Keeping one direction of a positive remainder for a Hulthén potential with exponential terms

(a) A particle in three dimensions has H = −∇² + V with V = −6/(e^r − 1) + 10e^(−2r) (ħ²/2m = 1). E₀ is its lowest energy. Compare V with a solvable potential, then improve that bound by the Cauchy–Schwarz inequality.
(b) As in (a), with V = −10/(e^r − 1) + 10e^(−2r).
(c) As in (a), with V = −16/(e^r − 1) + 10e^(−2r).

Bounds are rounded outwards (lower ones down, upper ones up). Percentages come from the rounded numbers as printed.

(a) The ground state has no node, so work among s states. On u = rψ, with u(0) = 0, H acts as −u″ + Vu. Put z = 1 − e^(−r) ∈ (0, 1), so that z′ = 1 − z and V = −6/z + 16 − 20z + 10z².

With the Hulthén potential V₀ = −6/z, H₀ has levels eₙ = −(6 + (n + 1)²)²/(2n + 2)² while (n + 1)² < 6, and a continuum from −6. It has φ = z e^(−5r/2) at energy e₀ = −49/4 and a gap Δ = 6 above it. The remainder P = V − V₀ − 6 is nonnegative,
  V − V₀ − 6 = 10 − 20z + 10z² = 10(1 − z)² ≥ 0
and dropping it gives E₀ ≥ −49/4 + 6 = −25/4.

Keep instead P ≥ |Pφ⟩⟨Pφ|/⟨P⟩ and H₀ ≥ e₀ + Δ(1 − |φ⟩⟨φ|). Their sum exceeds e₀ by at least the lower eigenvalue δ of a 2 × 2 matrix on the span of φ and Pφ, with trace Δ + ⟨P²⟩/⟨P⟩ and determinant Δ⟨P⟩. Averaging over the normalized φ², ⟨zⁿ⁺¹⟩/⟨zⁿ⟩ = (n + 3)/(n + 8), so ⟨z⟩ = 3/8, ⟨z²⟩ = 1/6, ⟨z³⟩ = 1/12 and ⟨z⁴⟩ = 1/22. Then
  ⟨P⟩ = ⟨10 − 20z + 10z²⟩ = 10 − 15/2 + 5/3 = 25/6
  ⟨P²⟩ = ⟨100 − 400z + 600z² − 400z³ + 100z⁴⟩ = 100 − 150 + 100 − 100/3 + 50/11 = 700/33
  trace = 6 + (700/33)/(25/6) = 122/11 and determinant = 25
so E₀ ≥ −25/4 + δ = −25/4 + 61/11 − √((61/11)² − 25) > −3.103. From above, φ itself gives E₀ ≤ −25/4 + 25/6 = −25/12 < −2.083.

Take u = (1 − z)φ with φ = z e^(−r), so that u′/φ = 1/z − 4 + 3z. Averaging over the normalized φ², ⟨zⁿ⁺¹⟩/⟨zⁿ⟩ = (n + 3)/(n + 5), so ⟨1/z²⟩ = 6, ⟨1/z⟩ = 2, ⟨z⟩ = 3/5, ⟨z²⟩ = 2/5, ⟨z³⟩ = 2/7 and ⟨z⁴⟩ = 3/14. Then
  norm = ⟨1 − 2z + z²⟩ = 1 − 6/5 + 2/5 = 1/5
  kinetic = ⟨1/z² − 8/z + 22 − 24z + 9z²⟩ = 6 − 16 + 22 − 72/5 + 18/5 = 6/5
  potential = ⟨−6/z + 28 − 58z + 66z² − 40z³ + 10z⁴⟩ = −12 + 28 − 174/5 + 132/5 − 80/7 + 15/7 = −59/35
and E₀ ≤ (6/5 − 59/35)/(1/5) = −17/7 < −2.428.

So −3.103 ≤ E₀ ≤ −2.428, a gap of 27% of the binding energy. Numerically (uncertified) E₀ ≈ −2.4969. On the same scale the lower bounds −6.250 and −3.103 miss it by 150% and 24%, and the upper bounds −2.083 and −2.428 by 17% and 2.8%. The projection recovers 84% of what dropping P lost.

(b) Put z = 1 − e^(−r) ∈ (0, 1), so that z′ = 1 − z and V = −10/z + 20 − 20z + 10z².

With the Hulthén potential V₀ = −10/z, H₀ has levels eₙ = −(10 + (n + 1)²)²/(2n + 2)² while (n + 1)² < 10, and a continuum from −10. It has φ = z e^(−9r/2) at energy e₀ = −121/4 and a gap Δ = 18 above it. The remainder P = V − V₀ − 10 is nonnegative,
  V − V₀ − 10 = 10 − 20z + 10z² = 10(1 − z)² ≥ 0
and dropping it gives E₀ ≥ −121/4 + 10 = −81/4.

Averaging over the normalized φ², ⟨zⁿ⁺¹⟩/⟨zⁿ⟩ = (n + 3)/(n + 12), so ⟨z⟩ = 1/4, ⟨z²⟩ = 1/13, ⟨z³⟩ = 5/182 and ⟨z⁴⟩ = 1/91. Then
  ⟨P⟩ = ⟨10 − 20z + 10z²⟩ = 10 − 5 + 10/13 = 75/13
  ⟨P²⟩ = ⟨100 − 400z + 600z² − 400z³ + 100z⁴⟩ = 100 − 100 + 600/13 − 1000/91 + 100/91 = 3300/91
  trace = 18 + (3300/91)/(75/13) = 170/7 and determinant = 1350/13
so E₀ ≥ −81/4 + δ = −81/4 + 85/7 − √((85/7)² − 1350/13) > −14.711. From above, φ itself gives E₀ ≤ −81/4 + 75/13 = −753/52 < −14.480.

Take u = (1 − z/2)φ with φ = z e^(−15r/4), so that u′/φ = 1/z − 23/4 + 23z/8. Averaging over the normalized φ², ⟨zⁿ⁺¹⟩/⟨zⁿ⟩ = 2(n + 3)/(2n + 21), so ⟨1/z²⟩ = 323/8, ⟨1/z⟩ = 19/4, ⟨z⟩ = 2/7, ⟨z²⟩ = 16/161, ⟨z³⟩ = 32/805 and ⟨z⁴⟩ = 128/7245. Then
  norm = ⟨1 − z + z²/4⟩ = 1 − 2/7 + 4/161 = 17/23
  kinetic = ⟨1/z² − 23/(2z) + 621/16 − 529z/16 + 529z²/64⟩ = 323/8 − 437/8 + 621/16 − 529/56 + 23/28 = 255/16
  potential = ⟨−10/z + 30 − 85z/2 + 35z² − 15z³ + 5z⁴/2⟩ = −95/2 + 30 − 85/7 + 80/23 − 96/161 + 64/1449 = −77425/2898
and E₀ ≤ (255/16 − 77425/2898)/(17/23) < −14.583.

So −14.711 ≤ E₀ ≤ −14.583, a gap of 0.88% of the binding energy. Numerically (uncertified) E₀ ≈ −14.5911. On the same scale the lower bounds −20.250 and −14.711 miss it by 39% and 0.82%, and the upper bounds −14.480 and −14.583 by 0.76% and 0.056%. The projection recovers 98% of what dropping P lost.

(c) Put z = 1 − e^(−r) ∈ (0, 1), so that z′ = 1 − z and V = −16/z + 26 − 20z + 10z².

With the Hulthén potential V₀ = −16/z, H₀ has levels eₙ = −(16 + (n + 1)²)²/(2n + 2)² while (n + 1)² < 16, and a continuum from −16. It has φ = z e^(−15r/2) at energy e₀ = −289/4 and a gap Δ = 189/4 above it. The remainder P = V − V₀ − 16 is nonnegative,
  V − V₀ − 16 = 10 − 20z + 10z² = 10(1 − z)² ≥ 0
and dropping it gives E₀ ≥ −289/4 + 16 = −225/4.

Averaging over the normalized φ², ⟨zⁿ⁺¹⟩/⟨zⁿ⟩ = (n + 3)/(n + 18), so ⟨z⟩ = 1/6, ⟨z²⟩ = 2/57, ⟨z³⟩ = 1/114 and ⟨z⁴⟩ = 1/399. Then
  ⟨P⟩ = ⟨10 − 20z + 10z²⟩ = 10 − 10/3 + 20/57 = 400/57
  ⟨P²⟩ = ⟨100 − 400z + 600z² − 400z³ + 100z⁴⟩ = 100 − 200/3 + 400/19 − 200/57 + 100/399 = 6800/133
  trace = 189/4 + (6800/133)/(400/57) = 1527/28 and determinant = 6300/19
so E₀ ≥ −225/4 + δ = −225/4 + 1527/56 − √((1527/56)² − 6300/19) > −49.2789. From above, φ itself gives E₀ ≤ −225/4 + 400/57 = −11225/228 < −49.2324.

Take u = (1 − z/3)φ with φ = z e^(−7r), so that u′/φ = 1/z − 26/3 + 3z. Averaging over the normalized φ², ⟨zⁿ⁺¹⟩/⟨zⁿ⟩ = (n + 3)/(n + 17), so ⟨1/z²⟩ = 120, ⟨1/z⟩ = 8, ⟨z⟩ = 3/17, ⟨z²⟩ = 2/51, ⟨z³⟩ = 10/969 and ⟨z⁴⟩ = 1/323. Then
  norm = ⟨1 − 2z/3 + z²/9⟩ = 1 − 2/17 + 2/459 = 407/459
  kinetic = ⟨1/z² − 52/(3z) + 730/9 − 52z + 9z²⟩ = 120 − 416/3 + 730/9 − 156/17 + 6/17 = 8204/153
  potential = ⟨−16/z + 110/3 − 352z/9 + 236z²/9 − 80z³/9 + 10z⁴/9⟩ = −128 + 110/3 − 352/51 + 472/459 − 800/8721 + 10/2907 = −848512/8721
and E₀ ≤ (8204/153 − 848512/8721)/(407/459) < −49.2543.

So −49.2789 ≤ E₀ ≤ −49.2543, a gap of 0.050% of the binding energy. Numerically (uncertified) E₀ ≈ −49.25963. On the same scale the lower bounds −56.2500 and −49.2789 miss it by 14% and 0.039%, and the upper bounds −49.2324 and −49.2543 by 0.055% and 0.011%. The projection recovers 99.7% of what dropping P lost.